Choosing moments to bound the energy of a hexagonal antiprism in the Hubbard model

The 12 sites have one orbital each, and the 24 bonds are 1–2–…–12, 1–3, 1–11, 1–12, 2–4, 2–12, 3–5, 4–6, 5–7, 6–8, 7–9, 8–10, 9–11 and 10–12. The Hamiltonian is H = −t Σ hᵢⱼ + U Σ nᵢ↑nᵢ↓, where hᵢⱼ = Σσ (c†ᵢσ cⱼσ + h.c.) hops along a bond. Here t = 1 and U = 12, so energies are in units of t.

E₀ is the lowest energy of this finite lattice model with 11 electrons. Which of 10 families of constraints raise a lower bound on it most cheaply?

Bounds are rounded outwards (lower ones down, upper ones up), and in the table of candidates, shares between 1.5% and 2% are rounded down. Unless stated otherwise, gaps and percentages come from the printed numbers.

The one-electron levels are −4, −2.732 (twice), 0 (three times), 0.732 (twice) and 2 (four times), so 11 free electrons leave an open shell, with five in the three orbitals at 0, at a total of −18.93. With the interaction, the best determinant found, with Sᶻ = 3/2, gives E₀ ≤ −4.890, and a Lanczos vector of spin 1/2 over 731,808 determinants gives E₀ ≤ −6.637. Their difference, 1.747, serves as the correlation energy.

A ground state chosen with total Sᶻ = ½ makes the matrix ⟨A†B⟩ positive semidefinite for A, B in any list of operators, and has ⟨A†(Σnᵢ − 11)⟩ = ⟨A†(Sᶻ − ½)⟩ = 0, so the least ⟨H⟩ under these conditions is a lower bound. The first list has 1, cᵢσ, nᵢ, nᵢ↑nᵢ↓, cᵢ↑cᵢ↓, the spins Sᵢ and their adjoints. Averaging over the 24 permutations of the sites that preserve H leaves 63 unknown moments, and the bound is −18.929, which up to rounding is no better than dropping the interaction. No state has the optimal moments found. They make site 1 empty, single and double with probabilities p₀ = 0.083, p₁ = 0.917 and p₂ = 0.000, for which Cauchy–Schwarz limits √(⟨h₁₂⟩² + ⟨h₁₃⟩² + ⟨h₁,₁₁⟩² + ⟨h₁,₁₂⟩²) to √(8p₁)(√p₀ + √p₂) = 0.78, yet they have √(0.911² + 0.667² + 0.667² + 0.911²) = 1.60.

At site 1 the equations of motion are
  [c₁↑, H] = −c₂↑ − c₃↑ − c₁₁↑ − c₁₂↑ + 12n₁↓c₁↑,
  [n₁↓c₁↑, H] = 12n₁↓c₁↑ − (n₁↓c₂↑ − S⁻₁c₂↓ + c†₂↓c₁↑c₁↓) − (n₁↓c₃↑ − S⁻₁c₃↓ + c†₃↓c₁↑c₁↓) − (n₁↓c₁₁↑ − S⁻₁c₁₁↓ + c†₁₁↓c₁↑c₁↓) − (n₁↓c₁₂↑ − S⁻₁c₁₂↓ + c†₁₂↓c₁↑c₁↓).
They suggest some of these 10 candidates, each taken together with adjoints, spin-rotated images and i ↔ j:
- Hubbard operators: nᵢ↓cᵢ↑ on the 12 sites
- bond hops: c†ᵢσ cⱼσ′ on the 24 bonds
- spin-dressed electrons: Sᶻᵢcⱼ↑ + S⁻ᵢcⱼ↓ on the 24 bonds
- charge-dressed electrons: nᵢcⱼ↑ on the 24 bonds
- spin-3/2 operators: S⁺ᵢcⱼ↓ on the 24 bonds
- assisted hops: Σσ (nᵢ,−σ − ½)c†ᵢσ cⱼσ on the 24 bonds
- distant spin dressings: Sᶻᵢcₖ↑ + S⁻ᵢcₖ↓ on the 24 pairs i, k two bonds apart
- distant pair dressings: c†ₖ↓cᵢ↑cᵢ↓ on the 24 pairs i, k two bonds apart
- two-site density matrices: ρ ⪰ 0 on the 24 bonds
- three-site density matrices: ρ ⪰ 0 on the 48 connected triples

Each round tries every candidate left. The table gives the share of the remaining gap that it closes, and in brackets the moments that it adds. Of those that close at least 2% and a third of the round's largest share, the best per added moment is kept. A row ends when its family is kept. We stop after six rounds. Figures for sets whose bounds aren't printed use unrounded values.

candidate | round 1 | round 2 | round 3 | round 4 | round 5 | round 6
Hubbard operators | 77% (24) | 68% (16)
bond hops | 59% (239) | 52% (235) | 2% (235) | 1% (212) | 0% (192) | 0.4% (165)
spin-dressed electrons | 0% (165) | 17% (157) | 45% (194)
charge-dressed electrons | 45% (155) | 24% (147) | 5% (181) | 9% (316) | 16% (449) | 7% (401)
spin-3/2 operators | 0% (271) | 4% (263) | 1% (300) | 7% (378) | 1.5% (463) | 1% (434)
assisted hops | 52% (189) | 38% (181) | 0.5% (179) | <0.1% (173) | 0% (165) | 3% (119)
distant spin dressings | 0% (167) | 12% (167) | 14% (198) | 28% (368)
distant pair dressings | 2% (150) | 4% (150) | 1% (186) | 1% (343) | 1.6% (465) | 4% (445)
two-site density matrices | 29% (8)
three-site density matrices | 61% (373) | 45% (365) | 10% (357) | 15% (295) | 11% (274)

round | added | moments | largest block | seconds for the kept set | E₀ ≥ | gap/correlation energy
1 | two-site density matrices | 71 | 9 | 0.06 | −15.308 | 496%
2 | Hubbard operators | 87 | 9 | 0.1 | −9.416 | 159%
3 | spin-dressed electrons | 281 | 18 | 0.3 | −8.161 | 87%
4 | distant spin dressings | 649 | 30 | 2.5 | −7.730 | 63%
5 | three-site density matrices | 923 | 30 | 2.8 | −7.611 | 56%
6 | assisted hops | 1042 | 33 | 2.8 | −7.583 | 54%

The spin-dressed electrons work together with the two-site density matrices: they raise the bound by under 0.001 in round 1, but by 1.513 in round 2. Once the Hubbard operators are in, the gain from bond hops falls from 4.494 to 0.062. Leaving one family out of the final set multiplies its gap by 1.00 (two-site density matrices), 2.2 (Hubbard operators), 1.75 (spin-dressed electrons), 1.33 (distant spin dressings), 1.16 (three-site density matrices) and 1.03 (assisted hops).

Here are some uncertified moments of the optima found, beside the symmetry-averaged trial state's. Some spin correlations are left out.

moment | round 1 | round 2 | round 6 | trial state
⟨n₁↑n₁↓⟩ | 0.024 | 0.027 | 0.024 | 0.021
⟨h₁₂⟩ | 0.774 | 0.517 | 0.432 | 0.403
⟨h₁₃⟩ | 0.789 | 0.595 | 0.492 | 0.406
⟨S₁·S₂⟩ | – | – | −0.156 | −0.174
⟨S₁·S₃⟩ | – | – | −0.216 | −0.188

With the multipliers checked in interval arithmetic, the families kept give −7.583 ≤ E₀ ≤ −6.637. For other values of U, here is the bracket with the first list and Hubbard operators, and the share of it that one more family closes.

U | −8 | −2 | 1 | 2 | 4 | 8 | 16
E₀ ≤ | −48.240 | −24.591 | −16.588 | −14.559 | −11.381 | −8.047 | −5.839
E₀ ≥ | −51.351 | −25.742 | −17.084 | −15.723 | −13.708 | −11.103 | −8.458
bond hops | 0% | 0% | 0% | 0.2% | 2% | 3% | 1%
spin-dressed electrons | 6% | 12% | 38% | 43% | 46% | 47% | 46%
charge-dressed electrons | 24% | 16% | 8% | 9% | 8% | 8% | 6%
spin-3/2 operators | 0% | <0.1% | 0.2% | 0% | <0.1% | 0.2% | 0.3%
assisted hops | 0% | 0% | 0% | 0% | 0% | 0% | 0%
distant spin dressings | 5% | 17% | 42% | 28% | 17% | 15% | 13%
distant pair dressings | 7% | 9% | 10% | 5% | 2% | 1% | 1%
two-site density matrices | 1% | 0% | 0% | 0% | 0% | 1% | 4%
three-site density matrices | 14% | 2% | 0% | 0.4% | 3% | 9% | 17%